Free energy of the hard-core lattice gas on the square-kagome lattice

The infinite square-kagome lattice has sites A to F in each cell (x,y). The bonds are A–B, A–C, A–D, A–F(0,−1), B–C(1,0), B–E, B–F(0,−1), C–D, C–E(−1,0), D–E, D–F, E–F and their translates, where a bare letter means cell 0. Each site holds n = 0 or 1 particles. The Boltzmann weight has a factor (1 − nᵢnⱼ) for each bond and 3^nᵢ for each site. Z sums these weights on a box of N sites with free boundaries. Bound p = lim (ln Z)/N, which is −βf per site.

Bounds are rounded outwards (lower ones down, upper ones up). Gaps and percentages come from the printed numbers.

Give the states 0, 1 independent probabilities (1, 0) on A, B, D and E; (1/4, 3/4) on C and F, which breaks no exclusion. By Gibbs–Bogoliubov, p is at least any state's entropy plus its mean log weight, here 0.1874 + (1/4) ln 3, so p ≥ 0.4620.

Order the sites by y, then x, then letter, and write the weight as a product of one factor W per site, which depends on that site and on a few earlier ones, its shield. Summing over the last site turns its W into a number R(shield), and so on backwards, so each site multiplies Z by between min R and max R. Moving a positive factor from some sites in one W to their translates in another leaves p unchanged, and can make R more even. Each site is numbered 0, and its shield 1, 2, … is the first k of its list, but always includes those before the semicolon, with which it interacts.
A: F(0,−1); B(−1,0), E(−1,0), F(1,−1), F(−1,0), F(2,−1), F(−2,0), F(3,−1), F(−3,0)
B: A, F(0,−1); F(1,−1), B(−1,0), E(−1,0), F(2,−1), F(−1,0), F(3,−1), F(−2,0)
C: A, E(−1,0), B(−1,0); B, F(1,−1), F(−1,0), F(2,−1), F(−2,0), F(3,−1)
D: C, A; B, F(1,−1), F(−1,0), F(2,−1), F(−2,0), F(3,−1), F(−3,0)
E: D, B; F(1,−1), F(−1,0), F(2,−1), F(−2,0), F(3,−1), F(−3,0), F(4,−1)
F: E, D; F(−1,0), F(1,−1), F(−2,0), B, F(2,−1), F(−3,0), F(3,−1)
States that break an exclusion within the shield cannot occur, and are left out.

With nothing moved, only the sites that interact with site 0 matter.
A: W = (1 − n₀n₁) · 3^n₀, so R(0) = 1 + 3 = 4, R(1) = 1.
B: With the exclusion already obeyed on 1–2, W = (1 − n₀n₁)(1 − n₀n₂) · 3^n₀, so R(00) = 1 + 3 = 4, R(01) = R(10) = 1.
C: With the exclusion already obeyed on 2–3, W = (1 − n₀n₁)(1 − n₀n₂)(1 − n₀n₃) · 3^n₀, so R(000) = 1 + 3 = 4, and otherwise R = 1.
D: With the exclusion already obeyed on 1–2, W = (1 − n₀n₁)(1 − n₀n₂) · 3^n₀, so R(00) = 1 + 3 = 4, R(01) = R(10) = 1.
E: W = (1 − n₀n₁)(1 − n₀n₂) · 3^n₀, so R(00) = 1 + 3 = 4, R(01) = R(10) = R(11) = 1.
F: With the exclusion already obeyed on 1–2, W = (1 − n₀n₁)(1 − n₀n₂) · 3^n₀, so R(00) = 1 + 3 = 4, R(01) = R(10) = 1.
Hence 1 × 1 × 1 × 1 × 1 × 1 ≤ e^(6p) ≤ 4 × 4 × 4 × 4 × 4 × 4, and 0.000 ≤ p ≤ 1.387.

At k = 1, move factors from 1 of A to 0 of F; 1 of B to 0 of A; 2 of B to 0 of F; 1 of C to 0 of A; 3 of C to 0 of B; 2 of C to 0 of E; 2 of D to 0 of A; 1 of D to 0 of C; 2 of F to 0 of D and 1 of F to 0 of E.
A: W = (1 − n₀n₁) · (5/4)^n₁ · (2/3)^n₀ · (3/8)^n₀, and R = 1 + 1/4 = 5/4 always.
B: With the exclusion already obeyed on 1–2, W = (1 − n₀n₁)(1 − n₀n₂) · 3^(n₀ + n₁ + n₂) · (2/3)^n₀, and R = 1 + 2 = 3 always.
C: With the exclusion already obeyed on 2–3, W = (1 − n₀n₁)(1 − n₀n₂)(1 − n₀n₃) · 3^n₀ · (3/2)^(n₁ + n₂ + n₃) · (3/8)^n₀, so R(000) = 1 + 9/8 = 17/8, R(001) = R(010) = R(100) = 3/2, R(101) = R(110) = 9/4.
D: With the exclusion already obeyed on 1–2, W = (1 − n₀n₁)(1 − n₀n₂) · 3^n₀ · (8/3)^(n₁ + n₂) · (4/7)^n₀, so R(00) = 1 + 12/7 = 19/7, R(01) = R(10) = 8/3.
E: W = (1 − n₀n₁)(1 − n₀n₂) · 3^n₀ · (2/3)^n₀ · (4/7)^n₀, so R(00) = 1 + 8/7 = 15/7, R(01) = R(10) = R(11) = 1.
F: With the exclusion already obeyed on 1–2, W = (1 − n₀n₁)(1 − n₀n₂) · (4/5)^n₀ · (7/4)^(n₁ + n₂), so R(00) = 1 + 4/5 = 9/5, R(01) = R(10) = 7/4.
Hence 5/4 × 3 × 3/2 × 8/3 × 1 × 7/4 ≤ e^(6p) ≤ 5/4 × 3 × 9/4 × 19/7 × 15/7 × 9/5, and 0.544 ≤ p ≤ 0.747.

Next, arbitrary moved factors are optimized for each side separately, the lower one by a local search. The upper bound is then the Markov entropy decomposition, which replaces the entropy per site by that of a site given its shield. Gaps are relative to Δ ≈ 0.639, the midpoint of the best bounds.
k | shield states | p ≥ | p ≤ | gap/Δ | time
1 | 21 | 0.613 | 0.669 | 8.8% | 0.1 s
2 | 23 | 0.613 | 0.669 | 8.8% | 0.1 s
3 | 37 | 0.628 | 0.647 | 3.0% | 0.2 s
4 | 71 | 0.6348 | 0.6437 | 1.4% | 0.1 s
5 | 132 | 0.6379 | 0.6396 | 0.27% | 0.2 s
6 | 250 | 0.63845 | 0.63909 | 0.10% | 0.3 s
7 | 488 | 0.63862 | 0.63876 | 0.022% | 0.7 s
8 | 976 | 0.638676 | 0.638724 | 0.0075% | 4 s
9 | 1,952 | 0.638700 | 0.638712 | 0.0019% | 15 s

The Bethe approximation, 0.6771, lies 6.0% of Δ above the best upper bound. At k = 7, the upper bound is 1.387 with nothing moved, 0.6690 with one-site factors, 0.64020 with pairs, 0.63878 with triples and 0.63876 with four-site factors, as with all factors.

The local distribution that attains the k = 9 upper bound has, uncertified, ⟨nᵢ⟩ = 0.252, against 0.250 in the product state. With the weight 3^(nᵢ) changed to w^(nᵢ), w = 300/101 gives p ≤ 0.636207 and w = 303/100 gives p ≤ 0.641220. As p is convex in ln w, with slope ⟨nᵢ⟩, chords to p ≥ 0.638700 prove 0.2505 ≤ ⟨nᵢ⟩ ≤ 0.2533, averaged over sites. For the entropy s = p − ⟨nᵢ⟩ ln(3) that means 0.3604 ≤ s ≤ 0.3636, out of ln 2 = 0.693.